Temple's inequality for the Bose–Hubbard model on a bow tie

The bonds ⟨ij⟩ are 1–2, 1–3, 2–3, 3–4, 3–5, 4–5. N bosons have H = −Σ t(bᵢ†bⱼ + bⱼ†bᵢ) + Σ U nᵢ(nᵢ − 1)/2. Enclose the lowest eigenvalue E₀ for
  (a) N = 3; t = 2 on 1–2, 4–5 and 1 elsewhere; U = 4 on site 3 and 12 elsewhere
  (b) N = 3; t = 3; U = −2

Bounds on energies and overlaps are rounded outwards (lower ones down, upper ones up). Percentages come from the rounded numbers as printed.

(a) Use the symmetric wavefunction ψ of the N positions, labelled by the sites' occupations. A hop from a site with n bosons then carries a factor n. No off-diagonal element is positive, so by Perron–Frobenius some ground state is nonnegative and has every symmetry. Up to the site permutations (1 4 2 5) and (1 2), the amplitudes (with their weights) are ψ₁ on 30000 (4), ψ₂ on 21000 (12), ψ₃ on 20100 (12), ψ₄ on 20010 (24), ψ₅ on 11100 (12), ψ₆ on 11010 (24), ψ₇ on 10200 (12), ψ₈ on 10110 (24), ψ₉ on 00300 (1). The weight w counts the configurations that share an amplitude, times N!/Π nᵢ!. H is symmetric for the squared norm Σ wψ², and ⟨H⟩ = Σ wψ(Hψ)/Σ wψ². On the amplitudes, H acts as
  (Hψ)₁ = 36ψ₁ − 6ψ₂ − 3ψ₃
  (Hψ)₂ = −2ψ₁ + 8ψ₂ − ψ₃ − 2ψ₅
  (Hψ)₃ = −ψ₁ − ψ₂ + 12ψ₃ − 2ψ₄ − 4ψ₅ − 2ψ₇
  (Hψ)₄ = −ψ₃ + 10ψ₄ − 4ψ₆ − 2ψ₈
  (Hψ)₅ = −2ψ₂ − 4ψ₃ − 2ψ₆ − 2ψ₇
  (Hψ)₆ = −4ψ₄ − ψ₅ − 2ψ₆ − 2ψ₈
  (Hψ)₇ = −2ψ₃ − 2ψ₅ + 2ψ₇ − 4ψ₈ − ψ₉
  (Hψ)₈ = −2ψ₄ − 2ψ₆ − 2ψ₇ − 4ψ₈
  (Hψ)₉ = −12ψ₇ + 12ψ₉

Delete row and column 8. What is left maps (1, 1, 2, 1, 4, 3, 2, 2) to (24, −4, 0, −4, −20, −14, −10, 0), so none of its levels is below the smallest entry-by-entry ratio of the second vector to the first (Barta). By interlacing, the second level of these equations is at least β = −5. Then ⟨(H − E₀)(H − β)⟩ ≥ 0 gives E₀ ≥ ⟨H⟩ − σ²/(β − ⟨H⟩), for a state of variance σ² with ⟨H⟩ < β (Temple), while E₀ ≤ ⟨H⟩.

ψ = (0, 0, 1, 1, 2, 3, 3, 4, 2) has Hψ = (−3, −5, −4, −11, −16, −20, −18, −30, −12), and
  ⟨ψ|ψ⟩ = 12 + 24 + 48 + 216 + 108 + 384 + 4 = 796
  ⟨ψ|Hψ⟩ = −48 − 264 − 384 − 1440 − 648 − 2880 − 24 = −5688
  ⟨Hψ|Hψ⟩ = 36 + 300 + 192 + 2904 + 3072 + 9600 + 3888 + 21600 + 144 = 41736
So ⟨H⟩ = −5688/796 = −1422/199 ≤ −7.1457 and σ² = 41736/796 − (5688/796)² ≈ 1.3707. In terms of the three sums, Temple's bound is (β⟨ψ|Hψ⟩ − ⟨Hψ|Hψ⟩)/(β⟨ψ|ψ⟩ − ⟨ψ|Hψ⟩), so E₀ ≥ [−5·(−5688) − 41736]/[−5·796 + 5688] = −3324/427 ≥ −7.7846.

ψ = (0, 1, 3, 4, 7, 10, 9, 14, 6) has Hψ = (−15, −9, −19, −31, −52, −71, −64, −102, −36), and
  ⟨ψ|ψ⟩ = 12 + 108 + 384 + 588 + 2400 + 972 + 4704 + 36 = 9204
  ⟨ψ|Hψ⟩ = −108 − 684 − 2976 − 4368 − 17040 − 6912 − 34272 − 216 = −66576
  ⟨Hψ|Hψ⟩ = 900 + 972 + 4332 + 23064 + 32448 + 120984 + 49152 + 249696 + 1296 = 482844
So ⟨H⟩ = −66576/9204 = −5548/767 ≤ −7.2333 and σ² = 482844/9204 − (66576/9204)² ≈ 0.1385. Then E₀ ≥ [−5·(−66576) − 482844]/[−5·9204 + 66576] ≥ −7.2954. This state's squared overlap with the ground state is at least (β − ⟨H⟩)/(β − E₀) (Eckart), and so by the lower bound at least 0.972.

Hence −7.2954 ≤ E₀ ≤ −7.2333, a gap of 0.86% of the trial energy's depth below the best unsymmetrized configuration (at 0). Numerically (uncertified) E₀ ≈ −7.2384, so the lower bound has 92% of the slack.

(b) Now
  (Hψ)₁ = −6ψ₁ − 9ψ₂ − 9ψ₃
  (Hψ)₂ = −3ψ₁ − 8ψ₂ − 3ψ₃ − 6ψ₅
  (Hψ)₃ = −3ψ₁ − 3ψ₂ − 2ψ₃ − 6ψ₄ − 6ψ₅ − 6ψ₇
  (Hψ)₄ = −3ψ₃ − 5ψ₄ − 6ψ₆ − 6ψ₈
  (Hψ)₅ = −6ψ₂ − 6ψ₃ − 6ψ₆ − 6ψ₇
  (Hψ)₆ = −6ψ₄ − 3ψ₅ − 3ψ₆ − 6ψ₈
  (Hψ)₇ = −6ψ₃ − 6ψ₅ − 5ψ₇ − 12ψ₈ − 3ψ₉
  (Hψ)₈ = −6ψ₄ − 6ψ₆ − 6ψ₇ − 6ψ₈
  (Hψ)₉ = −36ψ₇ − 6ψ₉

Delete row and column 7. What is left maps (5, 4, 4, 4, 4, 4, 4, 1) to (−102, −83, −83, −80, −72, −72, −72, −6), so β = −83/4.

ψ = (1, 1, 1, 1, 1, 1, 2, 1, 4) has Hψ = (−24, −20, −32, −20, −30, −18, −46, −30, −96), and
  ⟨ψ|ψ⟩ = 4 + 12 + 12 + 24 + 12 + 24 + 48 + 24 + 16 = 176
  ⟨ψ|Hψ⟩ = −96 − 240 − 384 − 480 − 360 − 432 − 1104 − 720 − 384 = −4200
  ⟨Hψ|Hψ⟩ = 2304 + 4800 + 12288 + 9600 + 10800 + 7776 + 25392 + 21600 + 9216 = 103776
So ⟨H⟩ = −4200/176 = −525/22 ≤ −23.8636 and σ² = 103776/176 − (4200/176)² ≈ 20.1632. Then E₀ ≥ [−(83/4)·(−4200) − 103776]/[−(83/4)·176 + 4200] = −8313/274 ≥ −30.3395.

ψ = (2, 2, 3, 2, 3, 2, 5, 3, 9) has Hψ = (−57, −49, −78, −49, −72, −45, −124, −72, −234), and
  ⟨ψ|ψ⟩ = 16 + 48 + 108 + 96 + 108 + 96 + 300 + 216 + 81 = 1069
  ⟨ψ|Hψ⟩ = −456 − 1176 − 2808 − 2352 − 2592 − 2160 − 7440 − 5184 − 2106 = −26274
  ⟨Hψ|Hψ⟩ = 12996 + 28812 + 73008 + 57624 + 62208 + 48600 + 184512 + 124416 + 54756 = 646932
So ⟨H⟩ = −26274/1069 ≤ −24.5781 and σ² = 646932/1069 − (26274/1069)² ≈ 1.0914. Then E₀ ≥ [−(83/4)·(−26274) − 646932]/[−(83/4)·1069 + 26274] ≥ −24.8633. This state's squared overlap with the ground state is at least 0.930.

Hence −24.8633 ≤ E₀ ≤ −24.5781, a gap of 1.5% of the trial energy's depth below the best unsymmetrized configuration (at −6). Numerically E₀ ≈ −24.6568, so the lower bound has 72% of the slack.